Testing the textbook uncertainty estimate for a Coulomb-plus-cubic potential in three dimensions

A particle in three dimensions has H = −∇² + V with V = 9r³ − 16/r (ħ²/2m = 1). E₀ is its lowest energy. The kinetic energy here is at least (9/4)/⟨r²⟩. Let C be the minimum over s > 0 of F = 9/(4s²) + V(s). Prove or refute the claim E₀ ≥ C.

Bounds, including those on C, are rounded outwards (lower ones down, upper ones up). Gaps and percentages come from the rounded numbers as printed.

The ground state has no node, so work among radial states. Here ∇²ψ = ψ″ + 2ψ′/r, with weight r².

Jensen's inequality would settle it if V were convex in r², but −16/r is concave in it. Here F = 9s³ − 16/s + 9/(4s²), and
  s²(F + 57/2) = 9s⁵ + 57s²/2 − 16s + 9/4 = (256/9)(s − 9/32)² + 9s⁵ + s²/18 ≥ 0
while F(1/4) = 9/64 − 64 + 36 = −1783/64 < −27.8593. So C is at most that, and at least −57/2 = −28.5.

The state ψ = e^(−ar) has ⟨rⁿ⁺¹⟩/⟨rⁿ⟩ = (n + 3)/(2a), and kinetic energy a². So ⟨H⟩ = a² + 135/(2a³) − 16a, which has a minimum near a = 8.02, and a = 8 gives E₀ ≤ 64 + 135/1024 − 128 = −65401/1024 < −63.8681. That is less than C, so the claim is false.

A valid lower bound. For real W(r), integrating ‖ψ′ + Wψ‖² by parts gives H = A†A + U, with A = d/dr + W and U = V + div W − W², where div W = W′ + 2W/r (it is enough to treat ψ that vanish near r = 0). As A†A ≥ 0, E₀ ≥ inf U, and a number lies under U if the difference can be written with no negative term. With W = br + a, U = 9r³ − b²r² − 2abr + 3b − a² + (2a − 16)/r, and inf U is largest near a = 8.00 and b = 0.0590. For W = r/20 + 8,
  div W = 3/20 + 16/r and W² = r²/400 + 4r/5 + 64
  U = 9r³ − r²/400 − 4r/5 − 1277/20
  U + 1279/20 = 9r³ − r²/400 − 4r/5 + 1/10 = 9r(r − 1/6)² + (441/160)(r − 4/21)² + 193r²/800 ≥ 0
so E₀ ≥ −1279/20 = −63.95.

So −63.9500 ≤ E₀ ≤ −63.8681, a gap of 0.13% of the kinetic energy (64.4). Numerically (uncertified) E₀ ≈ −63.86970. On the same scale the lower bound misses it by 0.12%, and the upper by 0.0025%. C ≈ −28.24726 lies above the numerical E₀ by 55% of that scale.